Temple's inequality for a linear rotor in an axial field

(a) A linear rotor has H = L² + V with V = 2 cos²θ − (1/2) cos³θ, in units of its rotational constant. E₀ is its lowest energy with L_z = 2. Enclose E₀ from the mean and variance of H in simple states, with a proved bound on the next level.
(b) As in (a), with V = 9 cos²θ − (1/2) cos³θ.

Bounds are rounded outwards (lower ones down, upper ones up), and energy variances are rounded up. Gaps and percentages come from the rounded numbers as printed.

(a) Writing ψ = f(θ) sin²θ e^(2iϕ) turns H into −∇² + V on f, where ∇²f = f″ + 5f′ cot θ, with weight sin⁵θ, and V gains the constant 6. With c = cos θ ∈ [−1, 1] and the constant 6 included, V = −c³/2 + 2c² + 6.

Let E₁ be the next level in this sector. Without V, level n is n(n + 5). Since
  V − 6 = 2c² − c³/2 = c²(2 − c/2) ≥ 0
min–max gives E₁ ≥ 6 + 6 = 12.

If E₁ ≥ ρ, then (H − E₀)(H − ρ) ≥ 0, so a state of mean energy η < ρ and variance σ² gives Temple's bounds η − σ²/(ρ − η) ≤ E₀ ≤ η. Take ρ = 12.

For f = 1, (H − 6)f = 2c² − c³/2. Averaging over the normalized measure, ⟨cⁿ⁺²⟩/⟨cⁿ⟩ = (n + 1)/(n + 7) and odd moments vanish, so ⟨c²⟩ = 1/7, ⟨c⁴⟩ = 1/21 and ⟨c⁶⟩ = 5/231. Then
  (f, (H − 6)f) = ⟨−c³/2 + 2c²⟩ = 2/7
  ‖(H − 6)f‖² = ⟨c⁶/4 − 2c⁵ + 4c⁴⟩ = 5/924 + 4/21 = 181/924
so η = 6 + 2/7 = 44/7 and σ² = 181/924 − (2/7)² = 739/6468. Thus E₀ ≥ 44/7 − (739/6468)/(12 − 44/7) = 33083/5280 > 6.2657.

So 6.2657 ≤ E₀ ≤ 6.2858, a gap of 0.32% of the height above the bottom of the well. Numerically (uncertified) E₀ ≈ 6.27761. On the same scale the lower bound misses it by 0.19%, and the upper by 0.13%. By Eckart's inequality this state has a squared overlap of at least (ρ − η)/(ρ − E₀) ≥ (40/7)/(12 − 6.2657) ≥ 0.9965 with the true one.

(b) With c = cos θ ∈ [−1, 1] and the constant 6 included, V = −c³/2 + 9c² + 6.

Without V, level n is n(n + 5). Since
  V − 6 = 9c² − c³/2 = c²(9 − c/2) ≥ 0
min–max gives E₁ ≥ 6 + 6 = 12.

Take ρ = 12.

For f = 1, (H − 6)f = 9c² − c³/2. Averaging over the normalized measure, ⟨cⁿ⁺²⟩/⟨cⁿ⟩ = (n + 1)/(n + 7) and odd moments vanish, so ⟨c²⟩ = 1/7, ⟨c⁴⟩ = 1/21 and ⟨c⁶⟩ = 5/231. Then
  (f, (H − 6)f) = ⟨−c³/2 + 9c²⟩ = 9/7
  ‖(H − 6)f‖² = ⟨c⁶/4 − 9c⁵ + 81c⁴⟩ = 5/924 + 27/7 = 3569/924
so η = 6 + 9/7 = 51/7 and σ² = 3569/924 − (9/7)² < 2.21. Thus E₀ ≥ 51/7 − 2.21/(12 − 51/7) > 6.8169.

For f = 1 − c²/2, (H − 7)f = c⁵/4 − 9c⁴/2 − c³/2 + 5c²/2. With ⟨c⁸⟩ = 5/429 and ⟨c¹⁰⟩ = 1/143 as well,
  ‖f‖² = ⟨c⁴/4 − c² + 1⟩ = 1/84 − 1/7 + 1 = 73/84
  (f, (H − 7)f) = ⟨−c⁷/8 + 9c⁶/4 + c⁵/2 − 23c⁴/4 − c³/2 + 5c²/2⟩ = 15/308 − 23/84 + 5/14 = 61/462
  ‖(H − 7)f‖² = ⟨c¹⁰/16 − 9c⁹/4 + 20c⁸ + 23c⁷/4 − 89c⁶/4 − 5c⁵/2 + 25c⁴/4⟩ = 1/2288 + 100/429 − 445/924 + 25/84 = 2381/48048
so η = 7 + (61/462)/(73/84) = 5743/803 and σ² = (2381/48048)/(73/84) − (122/803)² < 0.034. Thus E₀ ≥ 5743/803 − 0.034/(12 − 5743/803) > 7.1449.

So 7.1449 ≤ E₀ ≤ 7.1520, a gap of 0.099% of the height above the bottom of the well. Numerically (uncertified) E₀ ≈ 7.15075. On the same scale the lower bounds 6.8169 and 7.1449 miss it by 4.7% and 0.082%, and the upper bounds 7.2858 and 7.1520 by 1.9% and 0.017%. By Eckart's inequality the last state has a squared overlap of at least (ρ − η)/(ρ − E₀) ≥ (3893/803)/(12 − 7.1449) ≥ 0.9985 with the true one.